Handy–Bessis bounds for the potential −1/r + 0.5r³ (two dimensions, ℓ = 3)

A particle in two dimensions has H = ½p² + V(r), with V = −1/r + 0.5r³ and ħ = m = 1. Its angular momentum is ℓ = 3. Bound the lowest level of this sector, E₀.

Bounds, including derived ones, are rounded outwards (lower ones down, upper ones up). Widths and widening factors come from the printed numbers.

The reduced radial function u obeys −0.5u″ + Uu = Eu, with U = 4.375r⁻² − r⁻¹ + 0.5r³, and vanishes at the origin like r^(7/2). The lowest state has no node, so μₜ = ∫rᵗ Gu dr, with G = r^(7/2), are the moments of a positive measure. For a test function Gh, (H − E)Gh = GR with
  R = −0.5h″ − 3.5r⁻¹h′ + (0.5r³ − r⁻¹ − E)h.
At E = E₀, ∫GRu dr = 0. Taking h = rᵗ gives
  0.5μₜ₊₃ − Eμₜ − μₜ₋₁ − 0.5t(t + 6)μₜ₋₂ = 0
With μ₀ = 1, in terms of E, μ₁, μ₋₁ and μ₂,
  μ₃ = 2E + 2μ₋₁
  μ₄ = 2 + 2Eμ₁ + 7μ₋₁
  μ₅ = 16 + 2μ₁ + 2Eμ₂
  μ₆ = 4E² + 27μ₁ + 4Eμ₋₁ + 2μ₂

Their Hankel matrix must be positive, also when weighted by r⁻¹. For instance,
  μ₁μ₃ − μ₂² = 2Eμ₁ + 2μ₁μ₋₁ − μ₂² ≥ 0
  μ₂μ₄ − μ₃² = −4E² + 2μ₂ − 8Eμ₋₁ + 2Eμ₁μ₂ + 7μ₂μ₋₁ − 4μ₋₁² ≥ 0
Where that fails, some h has R > 0, which the integral above forbids at E₀. At E = 4.4,
  h = r⁵ − 85r³ + 500r² − 1110r + 883.5
  h′ = 5r⁴ − 255r² + 1000r − 1110
  h″ = 20r³ − 510r + 1000
  R = 0.5r⁸ − 42.5r⁶ + 245.6r⁵ − 556r⁴ + 788.25r³ − 2115r² + 5531.5r − 6777.4 + 3001.5r⁻¹
R is positive for r > 0, with minimum 0.52 at r ≈ 1.40. As h > 0 too, the local energy E + R/h exceeds E, and E₀ > 4.4 (Barta).
At E = 4.72,
  h = r⁷ + 200r⁶ − 3000r⁵ + 17440r⁴ − 49700r³ + 67450r² − 27880r − 13080
  h′ = 7r⁶ + 1200r⁵ − 15000r⁴ + 69760r³ − 149100r² + 134900r − 27880
  h″ = 42r⁵ + 6000r⁴ − 60000r³ + 209280r² − 298200r + 134900
  R = 0.5r¹⁰ + 100r⁹ − 1500r⁸ + 8715.28r⁷ − 25795r⁶ + 47639.5r⁵ − 100456.8r⁴ + 293104r³ − 617464r² + 735093.6r − 449982.4 + 110660r⁻¹
R is positive for r > 0, with minimum 14 at r ≈ 2.51. Here h changes sign at r ≈ 2.68. Kept only where h < 0, so that hR < 0, the test function is a trial state of energy below E, so E₀ < 4.72.
The table has the best bounds found as more moments are used, each with an exactly checked h. Diagonalization guides the search for E. The interval's width is relative to the first excitation energy in this sector, E₁ − E₀ ≈ 3.57.

moments up to | matrix size | E₀ | width | seconds
r⁴ | 3 | none | — | 0.02
r⁶ | 4 | [3.3, 253.2] | 70 | 0.08
r⁸ | 5 | [4.44, 7.2] | 0.77 | 0.05
r¹⁰ | 6 | [4.53, 4.70] | 0.048 | 0.05
r¹² | 7 | [4.623, 4.654] | 0.0087 | 0.05
r¹⁴ | 8 | [4.6408, 4.649] | 0.0023 | 0.07
r¹⁶ | 9 | [4.6408, 4.64225] | 4.1×10⁻⁴ | 0.09
r²⁰ | 11 | [4.641961, 4.641988] | 7.6×10⁻⁶ | 0.1
r²⁴ | 13 | [4.64197640, 4.6419774] | 2.8×10⁻⁷ | 0.2

With moments up to r¹⁰: leaving out the matrix weighted by r⁻¹ widens the interval to [4.53, 4.80], by a factor of 1.6. Any positive factor may multiply both the measure and the test function, which changes the recursion. With moments up to r¹⁰, and factors scaled to the diagonalized state's size:

factor | E₀ | width
exp(−r) | [4.602, 4.686] | 0.024
exp(−3r) | [4.59, 4.653] | 0.018
exp(−7r) | [4.58, 4.98] | 0.11
exp(−0.3r²) | [4.633, 4.650] | 0.0048
exp(−r²) | [4.64158, 4.64212] | 1.5×10⁻⁴
exp(−2r²) | [−213.0, 4.98] | 61

With the factor exp(−r²),
  R = −0.5h″ + (2r − 3.5r⁻¹)h′ + (0.5r³ − 2r² + 8 − r⁻¹ − E)h
  0.5μₜ₊₃ − 2μₜ₊₂ + [2(t + 4) − E]μₜ − μₜ₋₁ − 0.5t(t + 6)μₜ₋₂ = 0
At E = 4.62,
  h = r³ + 4000r² − 3500r + 12000
  h′ = 3r² + 8000r − 3500
  h″ = 6r + 8000
  R = 0.5r⁶ + 1998r⁵ − 9750r⁴ + 13009.38r³ + 5519r² − 22843.5r + 12060 + 250r⁻¹
R is positive for r > 0, with minimum 34 at r ≈ 1.25. Also h > 0, so E₀ > 4.62.
At E = 4.6435,
  h = r⁵ − 5.3r⁴ + 10.3r³ − 28r² + 16.4r − 60.03
  h′ = 5r⁴ − 21.2r³ + 30.9r² − 56r + 16.4
  h″ = 20r³ − 63.6r² + 61.8r − 56
  R = 0.5r⁸ − 4.65r⁷ + 15.75r⁶ − 21.2435r⁵ + 3.01055r⁴ + 11.35695r³ + 9.778r² − 23.2034r + 6.109305 + 2.63r⁻¹
R is positive for r > 0, with minimum 0.017 at r ≈ 1.75. Here h changes sign at r ≈ 4.38, so E₀ < 4.6435.

moments up to | E₀ with this factor | width | seconds
r⁴ | ≤ 6.8 | — | 0.03
r⁶ | [4.626, 4.81] | 0.052 | 0.04
r⁸ | [4.630, 4.6429] | 0.0036 | 0.04
r¹⁰ | [4.64158, 4.64212] | 1.5×10⁻⁴ | 0.05
r¹² | [4.6419742, 4.642008] | 9.5×10⁻⁶ | 0.07
r¹⁴ | [4.6419750, 4.64197686] | 5.2×10⁻⁷ | 0.08
r¹⁶ | [4.64197650, 4.64197662] | 3.4×10⁻⁸ | 0.09

Perturbation theory about the Coulomb potential −10.5/r, whose lowest state is r^(7/2) exp(−3r), multiplies that state by 1 + h₁ + h₂ + …, with
  h₁ = (4104r − 315r² − 140r³ − 63r⁴)/1512
  h₂ = (696956895r² − 126209300r³ − 44819145r⁴ − 15723288r⁵ + 3541230r⁶ + 929880r⁷ + 178605r⁸)/205752960
Its partial sums, of the terms as rounded, compare with the best bounds on E₀ as follows.

order | energy term | sum | (sum − nearer bound)/(E₁ − E₀)
0 and 1 | 223/42 ≈ 5.310 | 5.310 | 0.19
2 | ≈ −1.313 | 3.997 | −0.18
3 | ≈ 1.971 | 5.968 | 0.37
4 | ≈ −11.386 | −5.418 | −2.8
5 | ≈ 144.705 | 139.287 | 38

Let E* be the lowest level for ℓ = 4. With test functions r^(9/2) exp(−r²) h,
  R = −0.5h″ + (2r − 4.5r⁻¹)h′ + (0.5r³ − 2r² + 10 − r⁻¹ − E)h
  0.5μₜ₊₃ − 2μₜ₊₂ + [2(t + 5) − E]μₜ − μₜ₋₁ − 0.5t(t + 8)μₜ₋₂ = 0
  μ₃ = −20 + 2E + 2μ₋₁ + 4μ₂
  μ₄ = −78 + 8E − 24μ₁ + 2Eμ₁ + 17μ₋₁ + 16μ₂
  μ₅ = −292 + 32E − 94μ₁ + 8Eμ₁ + 68μ₋₁ + 36μ₂ + 2Eμ₂
At E = 6.28,
  h = r³ + 1000r² − 800r + 3300
  h′ = 3r² + 2000r − 800
  h″ = 6r + 2000
  R = 0.5r⁶ + 498r⁵ − 2400r⁴ + 3259.72r³ + 1119r² − 5592.5r + 3076 + 300r⁻¹
R is positive for r > 0, with minimum 31 at r ≈ 1.67. Also h > 0, so E* > 6.28.
At E = 6.55,
  h = r³ − 4.5r² − 7
  h′ = 3r² − 9r
  h″ = 6r − 9
  R = 0.5r⁶ − 4.25r⁵ + 9r⁴ + 5.95r³ − 20.525r² − 12r + 20.85 + 7r⁻¹
R is positive for r > 0, with minimum 0.40 at r ≈ 1.50. Here h changes sign at r ≈ 4.80, so E* < 6.55.
Moments up to r¹⁶ put E* in [6.31815129, 6.31815142], and E* − E₀ in [1.67617467, 1.67617492].